Two-electron density-matrix bounds for the nitrate ion (NO₃⁻), (12e, 10o)

The model geometry is planar D3h, with these bond lengths in Å: each N–O 1.24. H is the Coulomb Hamiltonian of 12 electrons in the 10 natural orbitals of a ¹A₁ CASSCF/cc-pVDZ solution, with 10 inner orbitals (6 a₁, 4 b₂) kept full. This finite model is defined by its integrals in double precision, and its lower bounds say nothing about the continuum.

Orbitals (C2v labels; main atomic weights):
1 (a₁): σ(N–O); O 2p 52%, N 2s 45%
2 (b₁): π(N–O); N 2p 53%, O 2p 47%
3 (a₂): nonbonding π; O2/O3 2p 99%
4 (b₁): nonbonding π; O1 2p 66%, O2/O3 2p 33%
5 (a₁): σ(N–O1); O1 2p 39%, N 2p 38%
6 (b₂): σ(N–O2, N–O3); O2/O3 2p 59%, N 2p 38%
7 (b₁): π*(N–O); O 2p 52%, N 2p 47%
8 (a₁): σ*(N–O); N 2s 45%, O 2p 45%
9 (a₁): σ*(N–O1); N 2p 44%, O1 2p 23%
10 (b₂): σ*(N–O2, N–O3); N 2p 44%, O2/O3 2p 36%

The determinant Φ with occupations |2222220000⟩ lies at −278.9295 hartree. E is H's lowest singlet eigenvalue, in millihartree (mEh) from there, and −E will be called the correlation energy. How closely does each positivity condition bound E, and what does it forbid?

Energy bounds are rounded outwards (lower ones down, upper ones up). The gaps and percentages that follow come from the printed numbers, and are rounded down where marked ≥.

⟨H⟩ is linear in the one- and two-electron density matrices (the moments), so its minimum under conditions that every state obeys is a lower bound, here certified in interval arithmetic. The minimizing moments are called the optimum. With annihilators a, occupations n = a†a and their total N, ⟨B†B⟩ ≥ 0 for any linear combination B of monomials aa (D), a†a† (Q) or a†a (G). For aaa (T1) or a†aa (T2), the three-electron terms cancel in ⟨B†B + BB†⟩ ≥ 0. The moments are spin-invariant, and obey the sum rules ⟨X(N − 12)⟩ = ⟨XS_z⟩ = 0 for X = 1 or a†a. So the 12 electrons form 21 singlet and 45 triplet pairs, and the 8 holes 10 and 18. The 737 distinct moments fill blocks of these sizes.
operators | A₁ | A₂ | B₁ | B₂
D, Q, spin 0 | 20 | 10 | 14 | 11
D, Q, spin 1 | 10 | 10 | 14 | 11
G, spin 0 | 30 | 20 | 28 | 22
G, spin 1 | 30 | 20 | 28 | 22
T1, spin 1/2 | 88 | 77 | 87 | 78
T1, spin 3/2 | 26 | 34 | 30 | 30
T2, spin 1/2 | 268 | 232 | 264 | 236
T2, spin 3/2 | 114 | 111 | 117 | 108

H couples Φ by V = 109 mEh to a function with occupations |2220222000⟩ that lies Δ = 885 above it, so those two alone reach about Δ/2 − √(V² + Δ²/4) = −13. Full CI (3,564 ¹A₁ functions) gives a state Ψ with the leading weights |2222220000⟩ 0.920, |2220222000⟩ 0.0079, |2202222000⟩ 0.0079, |2212211100⟩ 0.0058, |2221121100⟩ 0.0058, |2122121010⟩ 0.0046 and occupations 1.981, 1.977, 1.971, 1.971, 1.967, 1.967, 0.080, 0.036, 0.025, 0.025. Ψ proves E ≤ −171.790 and is numerically exact, so a lower bound's gap to that is its own slack. Among cheaper upper bounds, CISD (94 functions) gives −159.1, CISDT (467 functions) gives −164.1 and CISDTQ (1,425 functions) gives −171.50.

In the ladder, Pauli caps each spin orbital at one electron. An eigenvalue is the least value of a condition's mean square over B with coefficients of norm 1, and the last column has those below −10⁻⁵ of the next two conditions, at each optimum.
conditions | E ≥ | gap | gap over −E | seconds | eigenvalues
D | −10300 | 10128.21 | 5896% | 0.6 | Q −3.1, G −14
D+Pauli | −7767 | 7595.21 | 4421% | 0.6 | Q −1.0, G −8.5
DQ | −908 | 736.21 | 429% | 0.7 | G −1.3, T1 −0.22
DG | −222.2 | 50.41 | 29% | 0.7 | Q −0.087, T1 −0.076
DQG | −197.3 | 25.51 | 15% | 0.7 | T1 −0.0075, T2 −0.011
DQG+T1 | −183.81 | 12.02 | 7.0% | 1.4 | T2 −0.0045
DQG+T2 | −173.155 | 1.365 | 0.79% | 8.8 | –
DQG+T1+T2 | −173.155 | 1.365 | 0.79% | 9.5 | –

D alone lets orbital 1 [σ(N–O)] hold 5.38 electrons, and Pauli closes 25% of the D gap.

The D+Pauli optimum violates Q, for example on orbitals 1 [σ(N–O)] and 5 [σ(N–O1)]. For B = a†₁↑a†₅↑, B†B = (1−n₁↑)(1−n₅↑) = 1 − n₁↑ − n₅↑ + n₁↑n₅↑ has the rounded mean 0.000 in Ψ, but −0.996 in that optimum. In all, Q closes 90% of the D+Pauli gap. Imposing this inequality alone gives E ≥ −7709, or 0.8% of the gain from Q. All of Q on these 2 orbitals gives E ≥ −7311, or 6.6% of that gain.

The DQ optimum violates G, for example on orbitals 7 [π*(N–O)] and 9 [σ*(N–O1)]. For B = a†₇↑a₉↓, B†B = (1−n₇↑)n₉↓ = n₉↓ − n₇↑n₉↓ has the mean 0.009 in Ψ, but −0.051 in that optimum. In all, G closes 97% of the DQ gap. Imposing this inequality alone gains next to nothing. All of G on these 2 orbitals gains next to nothing.

The DG optimum violates Q, for example on orbitals 3, 4 [nonbonding π]. Take B₁ = a†₃↑a†₃↓ and B₂ = a†₄↑a†₄↓.
rounded mean of | Ψ | DG
B₁†B₁ = (1−n₃↑)(1−n₃↓) = 1 − n₃↑ − n₃↓ + n₃↑n₃↓ | 0.009 | 0.003
B₂†B₂ = (1−n₄↑)(1−n₄↓) = 1 − n₄↑ − n₄↓ + n₄↑n₄↓ | 0.009 | 0.003
B₁†B₂ = a₃↓a₃↑a†₄↑a†₄↓ = a†₄↑a†₄↓a₃↓a₃↑ | 0.008 | −0.027
In the last column the cross term's size exceeds the Cauchy–Schwarz limit √(0.003×0.003) = 0.003. For B = B₁ + B₂, ⟨B†B⟩ = 0.003 + 0.003 − 2×0.027 = −0.048, against 0.034 in Ψ. In all, Q closes 49% of the DG gap. Imposing this 2×2 block alone gives E ≥ −221.1, or 4.4% of the gain from Q. All of Q on these 2 orbitals gives E ≥ −220.7, or 6.0% of that gain.

The DQG optimum violates T1, for example on orbitals 1 [σ(N–O)], 5 [σ(N–O1)], 6 [σ(N–O2, N–O3)], 9 [σ*(N–O1)] and 10 [σ*(N–O2, N–O3)]. Take B₁ = a₉↑a₅↑a₁↓ and B₂ = a₁₀↑a₆↑a₁↓ (braces are anticommutators).
rounded mean of | Ψ | DQG
{B₁†, B₁} = n₁↓n₅↑n₉↑ + (1−n₁↓)(1−n₅↑)(1−n₉↑) = 1 − n₁↓ − n₅↑ − n₉↑ + n₁↓n₅↑ + n₁↓n₉↑ + n₅↑n₉↑ | 0.0037 | −0.0006
{B₂†, B₂} = n₁↓n₆↑n₁₀↑ + (1−n₁↓)(1−n₆↑)(1−n₁₀↑) | 0.0037 | −0.0006
{B₁†, B₂} = [n₁↓ + (1−n₁↓)]a†₅↑a†₉↑a₁₀↑a₆↑ = a†₅↑a†₉↑a₁₀↑a₆↑ | 0.0017 | 0.0018
The last column's −0.0006 for B₁ is already impossible, and the cross term makes it worse. For B = B₁ − B₂, ⟨B†B + BB†⟩ = −0.0006 − 0.0006 − 2×0.0018 = −0.0048, against 0.0040 in Ψ. In all, T1 closes 53% of the DQG gap. Imposing this 2×2 block alone gives E ≥ −196.8, or 3.7% of the gain from T1. All of T1 on these 5 orbitals gives E ≥ −196.1, or 8.9% of that gain.

The DQG optimum violates T2, for example on orbitals 1 [σ(N–O)], 2 [π(N–O)], 7 [π*(N–O)] and 8 [σ*(N–O)]. Take B₁ = a†₁↓a₈↑a₂↑ and B₂ = a†₁↓a₇↑a₁↑.
rounded mean of | Ψ | DQG
{B₁†, B₁} = (1−n₁↓)n₂↑n₈↑ + n₁↓(1−n₂↑)(1−n₈↑) = n₁↓ − n₁↓n₂↑ − n₁↓n₈↑ + n₂↑n₈↑ | 0.0108 | 0.0109
{B₂†, B₂} = n₁↑(1−n₁↓)n₇↑ + (1−n₁↑)n₁↓(1−n₇↑) | 0.0078 | 0.0024
{B₁†, B₂} = [(1−n₁↓) + n₁↓]a†₂↑a†₈↑a₇↑a₁↑ = a†₂↑a†₈↑a₇↑a₁↑ | −0.0067 | −0.0078
In the last column the cross term's size exceeds the Cauchy–Schwarz limit √(0.0109×0.0024) = 0.0051. For B = B₁ + 2B₂, ⟨B†B + BB†⟩ = 0.0109 + 4×0.0024 − 4×0.0078 = −0.0107, against 0.0152 in Ψ. In all, T2 closes 95% of the DQG gap. Imposing this 2×2 block alone gives E ≥ −197.0, or 1.2% of the gain from T2. All of T2 on these 4 orbitals gives E ≥ −196.4, or 3.7% of that gain.

The DQG+T1 optimum violates T2, for example on orbitals 3, 4 [nonbonding π] and 7 [π*(N–O)]. Take B₁ = a†₄↓a₇↑a₄↑ and B₂ = a†₃↓a₇↑a₃↑.
rounded mean of | Ψ | DQG+T1
{B₁†, B₁} = n₄↑(1−n₄↓)n₇↑ + (1−n₄↑)n₄↓(1−n₇↑) = n₄↓ − n₄↑n₄↓ + n₄↑n₇↑ − n₄↓n₇↑ | 0.00068 | 0.00101
{B₂†, B₂} = n₃↑(1−n₃↓)n₇↑ + (1−n₃↑)n₃↓(1−n₇↑) | 0.00068 | 0.00101
{B₁†, B₂} = [n₇↑ + (1−n₇↑)]a†₃↓a†₄↑a₄↓a₃↑ = a†₃↓a†₄↑a₄↓a₃↑ | −0.00031 | −0.00135
In the last column the cross term's size exceeds the Cauchy–Schwarz limit √(0.00101×0.00101) = 0.00101. For B = B₁ + B₂, ⟨B†B + BB†⟩ = 0.00101 + 0.00101 − 2×0.00135 = −0.00068, against 0.00074 in Ψ. In all, T2 closes 89% of the DQG+T1 gap. Imposing this 2×2 block alone gives E ≥ −183.79, or 0.2% of the gain from T2. All of T2 on these 3 orbitals gives E ≥ −183.79, or 0.2% of that gain.

The optima's moments, here and above, are uncertified. In this selection, n with no arrow counts both spins, and S is an orbital's spin.
rounded mean of | Ψ | DQG+T1+T2 | DQG+T1 | DQG | DQ
n₁ | 1.981 | 1.981 | 1.979 | 1.974 | 1.875
n₂ | 1.977 | 1.977 | 1.973 | 1.970 | 1.797
n₃, n₄ | 1.971 | 1.970 | 1.964 | 1.962 | 1.796
n₅, n₆ | 1.967 | 1.966 | 1.964 | 1.964 | 1.800
n₇ | 0.080 | 0.082 | 0.091 | 0.100 | 0.496
n₈ | 0.036 | 0.037 | 0.043 | 0.040 | 0.237
n₉, n₁₀ | 0.025 | 0.026 | 0.029 | 0.032 | 0.201
a†₇↑a†₇↓a₃↓a₃↑ | −0.087 | −0.088 | −0.097 | −0.098 | −0.160
a†₇↑a†₇↓a₂↓a₂↑ | −0.058 | −0.058 | −0.063 | −0.072 | −0.234
a†₉↑a†₉↓a₅↓a₅↑ | −0.055 | −0.055 | −0.059 | −0.070 | −0.271
S₂·S₇ | −0.008 | −0.008 | −0.008 | −0.006 | −0.007
S₃·S₇ | −0.008 | −0.008 | −0.007 | −0.008 | −0.002

So −173.155 ≤ E ≤ −171.790. CISD provably holds at least 159.1/197.3 ≥ 80.6% of the correlation energy by DQG, and 159.1/173.155 ≥ 91.8% by DQG+T1+T2.